A moment bootstrap for the Hubbard model with exchange on the frustrated diamond chain at n = 1

Spin-½ electrons move on an infinite one-dimensional lattice with sites A, B and C in each cell. Each cell's bonds, with the far end's cell offset in brackets, are of two types:
  α (sides): A–B, A–C, B–A(1), C–A(1), with t = 1, J = 0.5
  β (short diagonals): B–C, with t = 0.3, J = 0.04
Coordination numbers are 4 for A, and 3 for B and C.

  H = Σ_bonds [−t T_ij + J S_i·S_j] + Σ_sites U d_i,

with T_ij = Σ_σ (c†_iσ c_jσ + h.c.), n_i = n_i↑ + n_i↓, d_i = n_i↑ n_i↓ and S_i the spin at i. Here U = 6. There is n = 1 electron per site, and e is the ground-state energy per site. Which families of operators raise the lower bound on e most?

Bounds on e are rounded outwards (lower ones down, upper ones up). Gaps and percentages come from the rounded bounds.

For any operators O_a, the matrix ⟨O_a† O_b⟩ is positive semidefinite. The expectation values (moments) of a ground state averaged over the symmetries of H obey this. So the least energy of all symmetric moments that do, and that have the given density, is a lower bound, which a sum of squares certifies. Sites are named by position, so B1 is site B of cell 1. The equations of motion
  [c↑(A1), H] = −[c↑(B0) + c↑(C0) + c↑(B1) + c↑(C1)] + 6 n↓(A1) c↑(A1) + 0.25([S(B0) + S(C0) + S(B1) + S(C1)]·σ c(A1))↑,
  [c↑(B0), H] = −[c↑(A0) + c↑(A1)] + 6 n↓(B0) c↑(B0) − 0.3 c↑(C0) + 0.25([S(A0) + S(A1)]·σ c(B0))↑ + 0.02(S(C0)·σ c(B0))↑
suggest which O to try, with σ the Pauli matrices.

Positive density matrices on single bonds, kept throughout, give e ≥ −2.1163. At that optimum the amplitudes g = ⟨c†_i↑ c_j↑⟩ around site A have Σg² = 4 × 0.4264² ≈ 0.727, above Pauli's limit ⟨n↑⟩(1 − ⟨n↑⟩) = 0.500 × 0.500 ≈ 0.250. Operators are taken from windows: those of radius 0 to 2, counted in bonds, around the site A0 hold 1, 5 and 7 sites. Taking as O every c_i and c†_i in the largest window gives −1.5890. That optimum has Σg² = 4 × 0.228² ≈ 0.208. The site is empty, spin up, spin down or doubly occupied with probabilities 0.0276, 0.4724, 0.4724 and 0.0276, for which Cauchy–Schwarz allows 0.4724(√0.0276 + √0.0276)² ≈ 0.052, so no state has these moments. Adding b_iσ = (2n_i,−σ − 1)c_iσ gives −1.0258. With windows of radius 0, 1 and 2 this bound is −2.1163, −1.1564 and −1.0258.

Upper bounds come from trial states. Uncorrelated sites, filled at random so as to minimize just the on-site terms, have energy 0. A Hartree–Fock state (local spins up to 0.46, a net spin of 0.17 per site) gives e ≤ −0.5523. Matrix-product states of bond dimension 16, 40 and 100 give e ≤ −0.6604, −0.6606 and −0.6607, the last with Sᶻ = 1/2 per cell. A gap is the distance from a lower bound to −0.6607, relative to the energy 0.6607 gained over the uncorrelated sites.

Each round now tries every remaining family and keeps the best. One-site operators fill the window of radius 2, and the others that of radius 1, which has 6 bonds. Here a pair i, j is a bond; a triple i, j, k is any three connected sites; l is two bonds from i; ñ_i = n_i − 1. Adjoints and all spin components are included. The 4-site ρ is the density matrix of the sites A0 B0 C0 A1. A ground state also has ⟨[H, O]⟩ = 0, which is tried for number-conserving O of low degree whose equation needs no new moments. Each entry is the rise of the rounded lower bound, in percent of the distance 0.3651 from −1.0258 to the upper bound, and 0 stands for anything under 0.05.
family | new moments at first | round 1 | round 2 | round 3 | round 4 | round 5 | round 6
{n_i, n_i², S_i, c†_i c_j} | 61 | 41.3 | 0 | 0 | 0 | 0 | 0
{c_i c_i, c_i c_j} | 25 | 3.2 | 0 | 0 | 0 | 0 | 0
ñ_i c_j | 44 | 6.4 | 0.3 | 0.3 | 0.5 | 0.3 | 0.3
S_i c_j | 51 | 81.4 | kept | kept | kept | kept | kept
c†_i c_j c_j | 47 | 0.9 | 0.3 | 0.4 | 0.3 | 0.2 | 0.2
{c†_i b_j, b†_i b_j} | 100 | 13.7 | 0 | 0 | 0 | 0 | 0
S_i b_j | 51 | 73.9 | 2.3 | 1.4 | kept | kept | kept
c†_i c_j c_k | 164 | 43.9 | 1.9 | 0.5 | 0.5 | 0.8 | kept
c_i c_l | 10 | 0 | 0 | 0 | 0 | 0 | 0
ñ_i c_l | 30 | 0 | 0 | 0 | 0 | 0 | 0
S_i c_l | 33 | 0 | 4.4 | kept | kept | kept | kept
4-site ρ | 283 | 47.9 | 0.8 | 0.8 | 2.1 | kept | kept
⟨[H, O]⟩ = 0 | 0 | no equations | 0 | 0 | 0 | 0 | 0.1
Once S_i c_j is in, the gain from S_i c_l grows from 0% to 4.4%. Once S_i b_j is in, the gain from 4-site ρ grows from 0.8% to 2.1%. Most of what S_i b_j offered in round 1 is also supplied by S_i c_j. Most of what 4-site ρ offered in round 1 is also supplied by S_i c_j.

In the ladder each row adds to those above it. The last columns are some uncertified means at one optimum. Sums and limits use their unrounded values.
added | moments | largest matrix | seconds for this solve alone | lower bound | gap | d_i on A | d_i on B and C | T_ij on α | S_i·S_j on α | T_ij on β | Σg² | its Cauchy–Schwarz limit
bonds only | 22 | 4 | <0.1 | −2.1163 | 220% | 0.119 | 0.119 | 1.706 | −0.571 | 1.706 | 0.727 | 0.182
c_i | 27 | 7 | <0.1 | −1.5890 | 141% | 0.028 | 0.028 | 0.913 | −0.709 | 0.549 | 0.208 | 0.052
b_i | 38 | 14 | <0.1 | −1.0258 | 55% | 0.062 | 0.043 | 0.636 | −0.659 | 0.245 | 0.101 | 0.106
S_i c_j | 89 | 26 | <0.1 | −0.7286 | 10% | 0.073 | 0.044 | 0.632 | −0.312 | 0.019 | 0.100 | 0.132
S_i c_l | 120 | 34 | 0.1 | −0.7125 | 7.8% | 0.072 | 0.045 | 0.627 | −0.298 | 0.028 | 0.098 | 0.130
S_i b_j | 197 | 46 | 0.2 | −0.7075 | 7.1% | 0.070 | 0.046 | 0.625 | −0.298 | 0.017 | 0.098 | 0.129
4-site ρ | 455 | 46 | 0.9 | −0.6998 | 5.9% | 0.070 | 0.046 | 0.618 | −0.300 | 0.011 | 0.095 | 0.127
c†_i c_j c_k | 654 | 82 | 2 | −0.6969 | 5.5% | 0.069 | 0.045 | 0.613 | −0.300 | 0.012 | 0.094 | 0.127
ñ_i c_j | 691 | 94 | 2 | −0.6959 | 5.3% | 0.069 | 0.045 | 0.611 | −0.301 | 0.011 | 0.093 | 0.126
all the others at once | 857 | 114 | 4 | −0.6946 | 5.1% | 0.070 | 0.045 | 0.611 | −0.301 | 0.011 | 0.093 | 0.128
A spin with four neighbours has Σ_j S_i·S_j ≥ −1.5. In the row 'b_i', site A holds a spin with probability 0.879, which allows −1.319, yet the sum is −2.636. The later rows respect this to 0.01 at that site.

From the bound −0.6959 after round 6, leaving out c_i costs 0.0274; b_i costs 0.0170; S_i c_j costs 0.0101; 4-site ρ costs 0.0087; S_i b_j costs 0.0084; S_i c_l costs 0.0047; c†_i c_j c_k costs 0.0028; ñ_i c_j costs 0.0010.

The gap 0.0339 of the best bound splits among the terms of H by the difference of their uncertified means:
term | coefficient per site | mean in the bound | in the best trial state | part of the gap
d_i on A | 2 | 0.07007 | 0.06466 | −0.011
d_i on B and C | 4 | 0.04468 | 0.04033 | −0.017
T_ij on α bonds | −4/3 | 0.61080 | 0.56492 | 0.061
S_i·S_j on α bonds | 2/3 | −0.30102 | −0.30003 | 0.001
T_ij on β bonds | −0.1 | 0.01128 | 0.00947 | 0.0002
S_i·S_j on β bonds | 1/75 | 0.20781 | 0.21302 | 0.00007

Result: −0.6946 ≤ e ≤ −0.6607, a gap of 5.1%. The best mean-field energy found, −0.5523, is too high by 0.1084 to 0.1423.